Inner projections for a two-electron quantum dot

Two electrons in ℝ² have H = ½(p₁² + p₂² + r₁² + r₂²) + V in oscillator units, with V = 2/r at distance r. In effective atomic units that is ω = 1/4. E is the third level with relative angular momentum 3 (a triplet) and an unexcited centre of mass.

Bounds are rounded outwards (lower ones down, upper ones up). Gaps come from the printed numbers.

Write the state as f(r) times the free r³ exp(−r²/4). On f, H = 5 + K + V, and means ⟨…⟩ have the weight r⁷ exp(−r²/2). Here Krᵏ = k rᵏ − k(k + 6) rᵏ⁻², so Kr = −7/r + r, Kr² = −16 + 2r², Kr³ = −27r + 3r³ and Kr⁴ = −40r² + 4r⁴. Its levels are 0, 2, 4, 6, 8, … ⟨Krᵏ⟩ = 0 and ⟨r⟩ = μ = (35/16)√(π/2) ≈ 2.741625 give ⟨r⁻¹⟩ = (1/7)μ, ⟨r²⟩ = 8, ⟨r³⟩ = 9μ, ⟨r⁴⟩ = 80, ⟨r⁵⟩ = 99μ, ⟨r⁶⟩ = 960, ⟨r⁷⟩ = 1287μ, ⟨r⁸⟩ = 13440 and ⟨r⁹⟩ = 19305μ.

Schwarz's inequality gives V ≥ |g⟩⟨g|/⟨g²/V⟩ for any g. Choosing g = (K − ε)f makes this weaker repulsion solvable: it lifts as many of K's levels above ε as the quadratic form G = ⟨fg⟩ + ⟨g²/V⟩ has negative directions. Try f = 1 − (1/4)r² + (1/80)r⁴, with Kf = 4 − r² + (1/20)r⁴ and 1/V = r/2:
⟨f²⟩ = ⟨1 − (1/2)r² + (7/80)r⁴ − (1/160)r⁶ + (1/6400)r⁸⟩ = 1 − 4 + 7 − 6 + 21/10 = 1/10
⟨rf²⟩ = ⟨r − (1/2)r³ + (7/80)r⁵ − (1/160)r⁷ + (1/6400)r⁹⟩ = μ − (9/2)μ + (693/80)μ − (1287/160)μ + (3861/1280)μ = (173/1280)μ.
So G ≈ 0.18527(ε − 4)² − 0.10000(ε − 4), negative from 4.000 to 4.540. Hence E − 5 ≥ 4.539.

At ε = 4.683, one of three levels must be lifted:
f = 1 − 0.09814r + 0.06972r² − 0.1651r³ + 0.03496r⁴
g ≈ 0.68698/r − 5.79852 + 4.81915r − 1.58546r² + 0.277863r³ − 0.0238777r⁴ (used unrounded)
⟨fg⟩ ≈ −0.117839
⟨g²/V⟩ ≈ 0.117755.
G ≈ −0.000084 < 0, so E − 5 ≥ 4.683. Bazley's projection on 3, 4, 8, 16 and 32 of K's eigenfunctions gives 4.609, 4.662, 4.6829, 4.68467 and 4.684834.

Building f from the first n of 1, r, r², …, with Rayleigh–Ritz in the same, encloses E − 5. Gaps are relative to V's shift of this level, about 0.685.
n | lower | upper | gap | time
6 | 4.6848502 | 4.6848515 | 0.00019% | 20 ms
8 | 4.68485138265 | 4.68485138282 | 2.5×10⁻⁸% | 30 ms
So 9.68485138265 ≤ E ≤ 9.68485138282.